The saturation field of the Hubbard model on the two-leg ladder

Spin-½ electrons move on an infinite one-dimensional lattice with sites A and B in each cell. Each cell's bonds, with the far end's cell offset in brackets, are of two types:
  α (legs): A–A(1), B–B(1), with t = 1
  β (rungs): A–B, with t = 1.5
Each site has three bonds.

  H = −Σ_bonds t T_ij + Σ_sites U d_i,

with T_ij = Σ_σ (c†_iσ c_jσ + h.c.), n_i = n_i↑ + n_i↓ and d_i = n_i↑ n_i↓. Here U = 2. There is n = 1 electron per site. A field adds −ω times the total Sᶻ. What is the least ω = ω_c at which the state with all spins up is a ground state?

Bounds are rounded outwards (lower ones down, upper ones up), and Lanczos's values of Δ up. Percentages come from the printed bounds.

A lower bound on ω_c. The polarized state cannot hop, and is an eigenstate of H with energy 0 per site. If one flipped spin changes H by Δ, a dilute gas of them wins for ω < −Δ. Apply S⁻_A − S⁻_B, summed over the cells R with phase exp(ikR) at k = π. Lanczos's recursion from this state has the diagonal elements 0, 2, 2, 2, 2 and squared couplings 17, 320/17, 763/85, 55148/3815. Two vectors give Δ = 1 − √(1 + 17) ≤ −3.2426, and further ones −4.5766, −4.8717 and −5.0122.
A larger basis has every configuration, up to translation, that H reaches in a few steps from a flip within one site. With 96 of them, the lowest Δ is about −2.162 at k = 0, −2.551 at π/6, −3.303 at π/3, −4.046 at π/2, −4.642 at 2π/3, −5.023 at 5π/6 and −5.153 at π. At k = π the proved bounds are:
steps | configurations | ω_c is at least
1 | 8 | 3.2426
2 | 16 | 4.5913
3 | 24 | 4.9403
4 | 32 | 5.0587
6 | 48 | 5.1297
9 | 72 | 5.1498
12 | 96 | 5.1531
The flip can also fall apart. A hole at k = π changes H by at most −3.5000, and a distant down electron at k = 0 by at most −1.5000, so ω_c ≥ 5, which is no better.

An upper bound. Spread the terms of one cell of H − ωSᶻ − μ Σ n_i over equivalent places in a cluster operator h, or in several (I, II, …). The whole is then a positive sum of symmetric copies of these, so if all spins up is lowest in each, it is an exact ground state. The table has the least ω for which this was proved, with each type of term's total shared equally and with the shares optimized. In equal sharing, each of several clusters counts once for every symmetric copy that it has per cell. All sites are equivalent. Sites are named by position, so B1 is site B of cell 1.
row | sites | bonds | equal weights | optimized | excess over 5.1531 | seconds
(a) | A0 B0; A0 A1 | 1β; 1α | 8.056 | 6.072 | 18% | <0.1
(b) | A0 B0 A1 | 1α 1β | 6.361 | 5.757 | 12% | <0.1
(c) | A0 B0 A1 B1 | 2α 2β | 5.602 | 5.602 | 8.7% | <0.1
(d) | A0 A1 B1 A2 | 2α 1β | 7.028 | 5.591 | 8.5% | 0.1
(e) | A0 B0 A1 B1 A2 | 3α 2β | 6.063 | 5.493 | 6.6% | 0.4
(f) | A0 B0 A1 B1 A2 B2 | 4α 3β | 5.713 | 5.422 | 5.2% | 0.6
(g) | A0 B0 A1 B1 A2 B2 A3 | 5α 3β | 6.053 | 5.372 | 4.2% | 4

Row (a), with sites numbered from 1 as listed, has bonds β 12 in I and α 12 in II. At ω = 6.08 and μ = 0.535, take
  h on I = −1.5 T_12 + 1.715(d_1 + d_2)/2 − 0.432(n_1 + n_2)/2 − 5.21(Sᶻ_1 + Sᶻ_2)/2.
  h on II = −2 T_12 + 2.285(d_1 + d_2)/2 − 0.638(n_1 + n_2)/2 − 6.95(Sᶻ_1 + Sᶻ_2)/2.
All spins up has −3.037 and −4.113. With Sᶻ lower by ½, 1, 3/2, … the lowest levels exceed that by about 0.02, 0.003, 2.62, 5.21 on I; 0.06, 0.006, 3.53, 6.95 on II. So ω_c ≤ 6.08. The table's 6.072 has a separate certificate, not shown, with less rounded coefficients.

Row (b) has bonds α 13, β 12. At ω = 5.76 and μ = 1.24, take
  h = −2 T_13 − 1.5 T_12 + 2.756 d_1 + 0.317 d_2 + 0.927 d_3 − 1.538 n_1 − 0.319 n_2 − 0.623 n_3 − 5.759 Sᶻ_1 − 2.469 Sᶻ_2 − 3.292 Sᶻ_3.
All spins up has −8.24. The levels exceed that by about 0.06, 0.003, 1.33, 2.71, 7.53, 11.52. So ω_c ≤ 5.76. The table's 5.757 has a separate certificate.

Row (e) has bonds α 13 24 35, β 12 34. At ω = 5.5 and μ = 1.112, take
  h = −1.01 T_13 − 0.348 T_24 − 0.642 T_35 − 0.361 T_12 − 1.139 T_34 + 0.779 d_1 + 0.251 d_2 + 1.925 d_3 + 0.837 d_4 + 0.208 d_5 − 0.434 n_1 − 0.171 n_2 − 1.007 n_3 − 0.463 n_4 − 0.149 n_5 − 2.153 Sᶻ_1 − 1.118 Sᶻ_2 − 4.38 Sᶻ_3 − 2.35 Sᶻ_4 − 0.999 Sᶻ_5.
All spins up has −7.724. The levels exceed that by about 0.04, 0.003, 0.44, 0.85, 1.79, 2.67, 3.91, 4.79, 8.28, 11.00. So ω_c ≤ 5.5. The table's 5.493 has a separate certificate.

Row (f) has bonds α 13 24 35 46, β 12 34 56. At ω = 5.43 and μ = 1, take
  h = −2(T_13 + T_24 + T_35 + T_46)/4 − 0.33(T_12 + T_56)/2 − 1.17 T_34 + 1.214(d_1 + d_2 + d_5 + d_6)/4 + 2.786(d_3 + d_4)/2 − 0.607(n_1 + n_2 + n_5 + n_6)/4 − 1.393(n_3 + n_4)/2 − 4.105(Sᶻ_1 + Sᶻ_2 + Sᶻ_5 + Sᶻ_6)/4 − 6.755(Sᶻ_3 + Sᶻ_4)/2.
All spins up has −7.43. The levels exceed that by about 0.07, 0.003, 0.45, 0.79, 1.33, 1.77, 2.43, 2.98, 4.34, 5.35, 8.43, 10.86. So ω_c ≤ 5.43. The table's 5.422 has a separate certificate.

Row (g) is best, and equal weights reach only 5.602. Result: 5.1531 ≤ ω_c ≤ 5.372. So no larger complex can lie more than 0.2189 per flip below the best of the trial states. The upper bound comes from row (g), by a separate certificate that is not shown.